Two fermions and an impurity in a one-dimensional trap

Two identical fermions A of mass 1 and an atom B of mass 2 move on a continuous line, each in a harmonic trap with ħ = ω = 1. Pairs repel by gδ(x − x′), with g(AB) = 5. E is the lowest level of even parity of the internal motion, without the centre of mass's ½.

Bounds are rounded outwards (lower ones down, upper ones up). Gaps come from the printed numbers.

In mass-scaled coordinates this is a plane oscillator, where a pair of reduced mass μ makes a δ line of strength γ = g√μ: 5√(2/3) = 4.0825 for AB. Each ordering fills a wedge of angle φ, with cos²φ = (1/2) × (2/3)/1² = 1/3 (54.736°) for AAB and cos²φ = (2/3) × (2/3)/2² = 1/9 (70.529°) for ABA. Free levels are 3, 5, 5, 7, 7, 7, 9, 9, …, and hard cores on all three pairs give 1 + 180°/54.736° in AAB, so 3 ≤ E ≤ 4.289.

In the free state with (1, 1) quanta along and across AA, √π V = 2 × 4.0825 × 2/3 ≈ 5.443, so first order estimates 3 + 5.443/√π = 6.071, beyond even the hard-core value.

Weinstein weakens each line by letting it act on only n Hermite modes. With G their free resolvent, each negative eigenvalue of 1/γ + G(ε) is a level lifted above ε. Take ε = 3.4 and the mode exp(−x²/2), which leaves 2.9 for the motion across. On one line G = Γ(−1.2)/2Γ(−0.7) = −0.5675. Between lines √π G = Σⱼ C(2j, j) 4⁻ʲ cos²ʲφ/(2j + 1 − ε):
AB and the other AB: −1/2.4 − (1/18)/0.4 + (1/216)/1.6 + (5/11664)/3.6 + 4.17×10⁻⁵/5.6 + …, so the whole series gives G = −0.3117.
On the normalized difference of the AB modes, 1/γ + G = 0.2449 − 0.5675 + 0.3117 ≈ −0.011. Of one free level under 3.4, none can stay, so E ≥ 3.4. At 3.45, 0.064 lifts zero of one, too few.

Rayleigh–Ritz with polynomials in each wedge's polar coordinates gives upper bounds. Gaps are relative to the shift from 3, about 1.02.
n | trial functions | lower | upper | gap | time
1 | hard cores | 3.40 | 4.29 | 87% | 20 ms
2 | 10 | 4.02 | 4.13 | 11% | 30 ms
4 | 36 | 4.023593 | 4.023647 | 0.0053% | 30 ms
8 | 78 | 4.0236315 | 4.0236336 | 0.00021% | 40 ms
16 | 170 | 4.02363333 | 4.02363348 | 1.5×10⁻⁵% | 60 ms
So 4.02363333 ≤ E ≤ 4.02363348.

The same methods enclose the other low levels of this symmetry.
level | free | bounds (lower at n = 8) | all cores hard
second | 5 | [5.666889, 5.666890] | 1 + 360°/70.529° ≈ 6.104 in ABA
third | 5 | [5.995754, 5.995766] | 3 + 180°/54.736° ≈ 6.289 in AAB
fourth | 7 | [7.324031, 7.324032] | 1 + 360°/54.736° ≈ 7.577 in AAB
fifth | 7 | [7.626975, 7.626979] | 3 + 360°/70.529° ≈ 8.104 in ABA
sixth | 7 | [7.971660, 7.971697] | 5 + 180°/54.736° ≈ 8.289 in AAB

Scaling all couplings:
g(AB) | lower at n = 16 | upper
0.5 | 3.2669012 | 3.2669013
2.5 | 3.8073652 | 3.8073653
10 | 4.1539893 | 4.1539896
50 | 4.2619543 | 4.2619546